Bose–Bose mixture on the tetragonal lattice at filling 1/2 + 1/2

Each site of the infinite tetragonal lattice (square layers directly above one another) holds any number of bosons a and b, with n = n_a + n_b. A site has 4 in-plane bonds and 2 interlayer bonds.
H = −Σ_in-plane K_ij − ½ Σ_interlayer K_ij + Σ u_i, with K_ij = a_i†a_j + b_i†b_j + h.c. and u = 10n_a(n_a − 1) + 10n_b(n_b − 1) + 10n_a n_b.
Bound e, the lowest energy per site at mean density ⟨n_a⟩ = 1/2 and ⟨n_b⟩ = 1/2.

Bounds and percentage ranges are rounded outwards (lower ends down, upper ends up). Gaps and other percentages come from the printed numbers.

Anderson's bound writes H as a sum of overlapping cluster Hamiltonians h, each at least its lowest level. Single bonds need no chemical potential here. Each h conserves N = Σ n, so small N can be diagonalized (levels at or near the minimum are rounded down, to certified floors). For the tail of large N, h is bounded by a sum of one-site floors, since ±K_ij ≤ n_i + n_j, and minimizing over the composition gives u ≥ (15/2)n² − 10n.
An in-plane bond has h = −K₁₂ + 0.2(u₁ + u₂). On |a, b⟩, |ab, 0⟩ (symmetrized) it is [0, −2; −2, 2]. For N = 0…3 the lowest levels, with their (N_a, N_b), are 0, −1 (1, 0), −1.2361 (1, 1), 0.079 (2, 1). For whole n the floor is 1.5n² − 3n ≥ 2n − 4 on each end, so h ≥ 2N − 8, which is at least 0 from N = 4 on.
An interlayer bond has 1/2 times the h of an in-plane bond.
So e ≥ 2 × (−1.2361) − 0.6181 ≥ −3.091.

Trial states bound e from above. The best Gutzwiller product of one-site states that was found has probabilities P(0), P(1), … ≈ 0.162, 0.682, 0.151, 0.005, <0.001, … with |⟨a⟩| = 0.57 and |⟨b⟩| = 0.57. From its unrounded amplitudes, on-site energy 2.028 and hopping −3.28 give e ≤ −1.252. Products of clusters of 2 sites, holding 1/4 of the in-plane bonds, give −1.280. Those of 3 sites, holding 1/3 of the in-plane bonds, give −1.290.

In the table, a cluster's bonds first have equal weights within a class, each with its share of its ends. Then each u, n_a, n_b and bond gets its own weight. The chemical potential is optimized for every entry. Sectors up to the listed N are certified one by one, on symmetric states, which hold the lowest level by Perron–Frobenius. Gaps from the reweighted bounds to −1.290 are relative to T = 3.29, the size of the hopping energy in the cluster product.
clusters | sites | N ≤ | states in the largest sector | e ≥ (equal) | e ≥ (reweighted) | gap | seconds
bonds | 2, 2 | 18 | 50 | −3.091 | −3.091 | 55% | 1
pairs of adjacent bonds of one class | 3, 3 | 7 | 78 | −2.351 | −2.315 | 31% | 0.4
4-rings | 4, 4 | 8 | 313 | −2.153 | −2.147 | 26% | 0.8

For the 4-rings, leaving the weights of n, of u or of the bonds unoptimized gives −2.147, −2.151 or −2.153. With all weights free, also making equivalent sites agree on every P(n) up to n = 4 adds nothing visible. Thus −2.147 ≤ e ≤ −1.290, and the Gutzwiller bound is too high by 1.1% to 28% of T.

With the hopping scaled by s, using reweighted 4-rings:
s | e ≥ | Gutzwiller e ≤
1/4 | −0.137 | 0.000
1/2 | −0.564 | −0.036
3/4 | −1.263 | −0.511
5/4 | −3.137 | −2.127
3/2 | −4.192 | −3.083
2 | −6.411 | −5.146
As e is concave in s, the true hopping energy at s = 1 is at least (−6.411 + 1.29)/1 = −5.121 and at most (−1.29 + 0.137)/0.75 < −1.537.